A ground-state bootstrap for a spin-½ chain with XX, YY and Z terms

Each site n ∈ ℤ has a spin ½, with Pauli matrices Xₙ, Yₙ, Zₙ, and

H = Σₙ [−XₙXₙ₊₁ − YₙYₙ₊₁ − 0.5 Zₙ].

Without a trial state, bound ⟨XₙXₙ₊₁⟩ and the energy per site, e, in every translation-invariant ground state.

Bounds are rounded outwards (lower ones down, upper ones up). Widths and percentages come from the printed bounds.

A ground state is stationary and no local operator A can lower its energy, so ⟨[H, A]⟩ = 0 and ⟨A†[H, A]⟩ ≥ 0. Here

[H, Xₙ] = 2i(−0.5Yₙ + Yₙ₋₁Zₙ + ZₙYₙ₊₁),
[H, Yₙ] = 2i(0.5Xₙ − Xₙ₋₁Zₙ − ZₙXₙ₊₁),
[H, Zₙ] = 2i(Xₙ₋₁Yₙ − Yₙ₋₁Xₙ − XₙYₙ₊₁ + YₙXₙ₊₁).

A semidefinite program over locally translation-invariant density matrices on three spins gives only ⟨XₙXₙ₊₁⟩ ≥ −1. Each line adds one equation, or the real part of one inequality, rescaled and with its strings translated to the origin. It was picked for its gain and brevity, from up to 12 violated ones tried at that step. Its value at the previous optimum and the program's new bound follow. Any last steps that gained almost nothing are left out.
- A = 3Y₁ + iZ₁X₂: ⟨5Z₁ + 20X₁X₂ + 2Y₁Y₂ − 6X₁X₃⟩ ≥ 6 (was −26.00), and now ⟨XₙXₙ₊₁⟩ ≥ −0.101.
- A = 2X₁ − iY₁Z₂ − 2iZ₁Y₂: ⟨13Z₁ + 12X₁X₂ + 36Y₁Y₂ − 8Z₁Z₂ + 16X₁X₃ − 16Y₁Y₃⟩ ≥ 16 (was −8.60), and now ⟨XₙXₙ₊₁⟩ ≥ 0.025.
- A = 2Y₁ + iX₁Z₂ + Z₁Y₂: ⟨2Z₁ − 23X₁X₂ + Y₁Y₂ − 6X₁Z₂X₃ + 2Y₁Z₂Y₃⟩ ≤ 0 (was 2.51), and now ⟨XₙXₙ₊₁⟩ ≥ 0.036.
- A = X₁Y₂: ⟨X₁X₂ − Y₁Y₂ − 2X₁Z₂X₃ + 2Y₁Z₂Y₃⟩ = 0 (was −1.13), and now ⟨XₙXₙ₊₁⟩ ≥ 0.073.

Starting afresh from ⟨XₙXₙ₊₁⟩ ≤ 1:
- A = X₁ + 2X₂ − iY₁Z₂: ⟨Z₁ + 3Y₁Y₂ − Z₁Z₂ − Y₁Y₃⟩ ≥ 1 (was 0.00), and now ⟨XₙXₙ₊₁⟩ ≤ 0.969.
- A = X₁Y₂: ⟨X₁X₂ − Y₁Y₂ − 2X₁Z₂X₃ + 2Y₁Z₂Y₃⟩ = 0 (was 0.90), and now ⟨XₙXₙ₊₁⟩ ≤ 0.963.

Starting afresh from e ≤ 1.501:
- A = 2Z₁ + 2iX₁Y₂ − Y₁Y₂: ⟨5Z₁ + 17X₁X₂ + 17Y₁Y₂ + 6Z₁Z₂ − 8Y₁Y₃ + 2X₁Z₂X₃ + 2Y₁Z₂Y₃ − 4Z₁X₂X₃⟩ ≥ 10 (was −36.99), and now e ≤ 0.154.
- A = 2Y₁ + iX₁Z₂ + 2iZ₁X₂: ⟨13Z₁ + 36X₁X₂ + 12Y₁Y₂ − 8Z₁Z₂ − 16X₁X₃ + 16Y₁Y₃⟩ ≥ 16 (was −24.77), and now e ≤ −0.349.
- A = X₁Y₂: ⟨X₁X₂ − Y₁Y₂ − 2X₁Z₂X₃ + 2Y₁Z₂Y₃⟩ = 0 (was 0.85), and now e ≤ −0.384.

The state may be averaged over complex conjugation and over the Pauli strings that commute with H, which settles many equations. With the remaining ones that fit the window (for single strings A within it), and the inequalities of all A on k adjacent spins, the bounds are as follows. Widths are those of e, relative to the estimate |e| ≈ 1.31322 from the trial state below.

spins | k | equations | ⟨XₙXₙ₊₁⟩ | e | width / |e| | time
3 | 2 | 2 | 0.162 to 0.932 | −1.501 to −0.749 | 57% | 0.09 s
4 | 3 | 10 | 0.340 to 0.833 | −1.417 to −0.965 | 34% | 0.2 s
5 | 3 | 44 | 0.395 to 0.777 | −1.395 to −1.056 | 26% | 0.6 s
6 | 3 | 184 | 0.422 to 0.758 | −1.356 to −1.083 | 21% | 7 s

A matrix-product state of bond dimension 32 has ⟨XₙXₙ₊₁⟩ = 0.6186 and proves e ≤ −1.31322. On six spins:

conditions | ⟨XₙXₙ₊₁⟩
equations only | −0.860 to 0.860
equations, k = 1 | −0.085 to 0.860
equations, k = 2 | 0.228 to 0.839
equations, k = 3 | 0.422 to 0.758
e ≤ −1.31322 only | 0.403 to 0.837
equations, k = 3, e ≤ −1.31322 | 0.505 to 0.733

The interval from commutators, of width 0.336, is 1.3 times narrower than the one from the trial energy, of width 0.434. On six spins positivity alone gives e ≥ −1.356, and commutators add nothing to these digits. Without a trial state, the best bounds are 0.422 ≤ ⟨XₙXₙ₊₁⟩ ≤ 0.758 and −1.356 ≤ e ≤ −1.083. They come from the first table's row for six spins. The programs' certificates are not printed.